Bounds from concavity in the extended Hubbard model on the distorted diamond chain at n = 2/3

Spin-½ electrons move on an infinite one-dimensional lattice with sites A, B and C in each cell. Each cell's bonds, with the far end's cell offset in brackets, are of two types:
  α (strong sides): A–B, C–A(1), with t = 1, V = 1
  β (weak sides): A–C, B–A(1), with t = 0.8, V = 0.8
Coordination numbers are 4 for A, and 2 for B and C.

  H = Σ_bonds [−t T_ij + V n_i n_j] + Σ_sites U d_i,

with T_ij = Σ_σ (c†_iσ c_jσ + h.c.), n_i = n_i↑ + n_i↓ and d_i = n_i↑ n_i↓. Here U = 1. There are n = 2/3 electrons per site, or 2 per cell, and e is the ground-state energy per site. Let x = 0.8 be the hopping on the β bonds. What do energy bounds at other values of x prove about w = ⟨∂H/∂x⟩ per site, in any ground state at x = 0.8?

Bounds on e and w are rounded outwards (lower ones down, upper ones up). Gaps come from the printed numbers.

Here w = −(2/3)⟨T_ij on β bonds⟩, averaged over equivalent terms. The ground state at x = 0.8 is a trial state at any other x, so e(x) ≤ e(0.8) + (x − 0.8)w. A lower bound at a larger x therefore limits w from below, and one at a smaller x from above.

Lower bounds come from Anderson's argument. In a symmetry-averaged state equivalent terms have equal means, so one cell of H − μ Σ n_i has the same mean as any cluster operator h with the same total coefficient for each type of term. That mean is at least the lowest level of h over all particle numbers. The equivalent sites are B ~ C. The coefficients are optimized on the sites A0 B0 C0 A1, and then on A0 B0 C0 A1 B1 C1 A2, there with T_ij and S_i·S_j allowed on further pairs (S_i the spin at i), in 1 s a point. Sites are named by position, so B1 is site B of cell 1. Upper bounds are from matrix-product states of bond dimension up to 56. The gap between the two is given relative to the energy that the upper bound gains over uncorrelated sites, filled at random so as to minimize just the on-site terms.

At x = 0.8, with sites numbered from 1 as listed, the coefficients on four sites, at μ = 0.94, round to
  h = −2(T_12 + T_34)/2 − 1.6(T_13 + T_24)/2 + (d_1 + d_4)/2 + 2(d_2 + d_3)/2 + 2(n_1 n_2 + n_3 n_4)/2 + 1.6(n_1 n_3 + n_2 n_4)/2 − 0.94(n_1 + n_4)/2 − 1.88(n_2 + n_3)/2.
With 0, 1, 2, … electrons the lowest levels are about 0.00, −2.52, −4.434, −4.436, −3.97, −1.40, 1.47, 6.31, 11.76. The proved minimum gives e ≥ [−4.4364 + 0.94 × 2]/3 ≥ −0.853. A separate certificate, not shown, has less rounded coefficients, and its own minimum over all particle numbers gives −0.852.

At x = 1.6, the coefficients on four sites, at μ = 0.64, round to
  h = −2(T_12 + T_34)/2 − 3.2(T_13 + T_24)/2 + (d_1 + d_4)/2 + 2(d_2 + d_3)/2 + 2(n_1 n_2 + n_3 n_4)/2 + 1.6(n_1 n_3 + n_2 n_4)/2 − 0.64(n_1 + n_4)/2 − 1.28(n_2 + n_3)/2.
The levels are about 0.00, −3.08, −5.551, −5.555, −4.97, −2.15, 1.23, 7.09, 13.56. The proved minimum gives e ≥ [−5.5549 + 0.64 × 2]/3 ≥ −1.425.

The table's other lower bounds, including all those on 7 sites, come from separate certificates that are not shown. Unless stated otherwise, what follows uses the better lower bound in each row.
x | lower bound, 4 sites | lower bound, 7 sites | upper bound | uncorrelated sites | gap
0 | −0.499 | −0.436 | – | – | –
0.2 | −0.566 | −0.450 | – | – | –
0.4 | −0.653 | −0.490 | −0.464 | 0.533 | 2.6%
0.6 | −0.749 | −0.554 | – | – | –
0.8 | −0.852 | −0.642 | −0.569 | 0.533 | 6.6%
1.2 | −1.105 | −0.873 | – | – | –
1.6 | −1.425 | −1.163 | −1.090 | 0.533 | 4.5%
2.4 | −2.134 | −1.834 | – | – | –
3.2 | −2.867 | −2.548 | – | – | –

The chords from x = 0.8 are:
  to 0: w ≤ (−0.569 + 0.436)/0.8 ≤ −0.166
  to 0.2: w ≤ (−0.569 + 0.450)/0.6 ≤ −0.198
  to 0.4: w ≤ (−0.569 + 0.490)/0.4 ≤ −0.197
  to 0.6: w ≤ (−0.569 + 0.554)/0.2 ≤ −0.075
  to 1.2: w ≥ (−0.873 + 0.569)/0.4 ≥ −0.760
  to 1.6: w ≥ (−1.163 + 0.569)/0.8 ≥ −0.743
  to 2.4: w ≥ (−1.834 + 0.569)/1.6 ≥ −0.791
  to 3.2: w ≥ (−2.548 + 0.569)/2.4 ≥ −0.825
So −0.743 ≤ w ≤ −0.198, from x = 1.6 and 0.2. The trial state has −0.371 (uncertified). With four sites the range is −0.958 to −0.087. The short chord to 1.2 is not the best, and over so small a step the gap 0.073 amounts to 0.18 in w.

At x = 0.4 the best chords go to 0.8 and 0: w ≥ (−0.642 + 0.464)/0.4 ≥ −0.445 and w ≤ (−0.464 + 0.436)/0.4 ≤ −0.070, against −0.164 in the trial state.
At x = 1.6 the best chords go to 3.2 and 0.8: w ≥ (−2.548 + 1.090)/1.6 ≥ −0.912 and w ≤ (−1.090 + 0.642)/0.8 ≤ −0.560, against −0.827 in the trial state.
Thus w falls by at least 0.115 from x = 0.4 to 1.6. Concavity also fills in the table: e(1) is at least the average of −0.642 and −0.873, so at least −0.758, and at most −0.569 + 0.2 × (−0.198) ≤ −0.608.